A one-dimensional mixture of two Bose gases with contact repulsion

Spinless particles fill an infinite line, with ħ = 1, total density 1 and pair potentials λc δ(x − x′). We bound the ground-state energy per particle, E, at λ = 0.05, 0.2, 0.5 and 2.

Species | Density | Mass | c with A | c with B
A (boson) | 0.2 | 1 | 6 | 2
B (boson) | 0.8 | 1 | 2 | 6

Bounds on E and e(γ) are rounded outwards (lower ones down, upper ones up). Gaps come from the printed numbers.

A Lieb–Liniger gas of density n, inverse mass μ and coupling g has the energy density μn³e(γ)/2, with γ = g/(μn). Here e rises from γ at weak coupling to π²/3, and is enclosed from its integral equation, at the unrounded γ. The lowest state of any symmetry is bosonic, so this is a lower bound for any set of species that share μ and g. Split H into such pieces, where the μ's of those that hold a species add to at most its 1/mass, and the g's of those that hold a pair to at most its λc. The pieces' energies add to a lower bound.

λ | Piece | n | μ | g | γ | e(γ) ≥ | Energy
0.05 | AB | 1 | 0.39 | 0.1 | 0.256 | 0.20554 | 0.040080
0.05 | A | 0.2 | 0.61 | 0.2 | 1.64 | 0.91777 | 0.002239
0.05 | B | 0.8 | 0.61 | 0.2 | 0.410 | 0.30927 | 0.048296
So E ≥ 0.09061.
0.2 | AB | 1 | 0.39 | 0.4 | 1.03 | 0.6516 | 0.12706
0.2 | A | 0.2 | 0.61 | 0.8 | 6.56 | 1.990 | 0.00486
0.2 | B | 0.8 | 0.61 | 0.8 | 1.64 | 0.9177 | 0.14331
So E ≥ 0.2752.
0.5 | AB | 1 | 0.42 | 1 | 2.38 | 1.175 | 0.2468
0.5 | A | 0.2 | 0.58 | 2 | 17.2 | 2.649 | 0.0061
0.5 | B | 0.8 | 0.58 | 2 | 4.31 | 1.646 | 0.2444
So E ≥ 0.497.
2 | AB | 1 | 0.57 | 4 | 7.02 | 2.044 | 0.5825
2 | A | 0.2 | 0.43 | 8 | 93.0 | 3.152 | 0.0054
2 | B | 0.8 | 0.43 | 8 | 23.3 | 2.793 | 0.3075
So E ≥ 0.895.

From above, a group of species shares one Lieb–Liniger wavefunction, with μ averaged over its particles and g over its pairs. Groups that overlap are independent, and add the mean field λc n n′ for each two of their species.

λ | Group | n | μ | g | γ | e(γ) ≤ | Energy
0.05 | A | 0.2 | 1 | 0.3 | 1.50 | 0.8624 | 0.003450
0.05 | B | 0.8 | 1 | 0.3 | 0.375 | 0.2866 | 0.073370
Mean field adds 0.016000, so E ≤ 0.09282.
0.2 | A | 0.2 | 1 | 1.2 | 6.00 | 1.919 | 0.00768
0.2 | B | 0.8 | 1 | 1.2 | 1.50 | 0.8624 | 0.22077
Mean field adds 0.06400, so E ≤ 0.2925.
0.5 | A | 0.2 | 1 | 3 | 15.0 | 2.572 | 0.0103
0.5 | B | 0.8 | 1 | 3 | 3.75 | 1.532 | 0.3922
Mean field adds 0.1600, so E ≤ 0.563.
2 | AB | 1 | 1 | 9.44 | 9.44 | 2.270 | 1.1350
So E ≤ 1.135.

Method | λ = 0.05 | λ = 0.2 | λ = 0.5 | λ = 2
E ≥, pieces of one species (0.02 s per λ) | 0.07681 | 0.2284 | 0.402 | 0.670
E ≥, pieces of up to two species (0.03 s) | 0.09061 | 0.2752 | 0.497 | 0.895
E ≤, all independent | 0.09282 | 0.2925 | 0.563 | 1.311
E ≤, one group | 0.09548 | 0.3058 | 0.585 | 1.135
E ≤, all apart | 0.11804 | 0.3667 | 0.677 | 1.218
E ≤, best grouping | 0.09282 | 0.2925 | 0.563 | 1.135
best gap/upper bound | 2.4% | 5.9% | 12% | 21%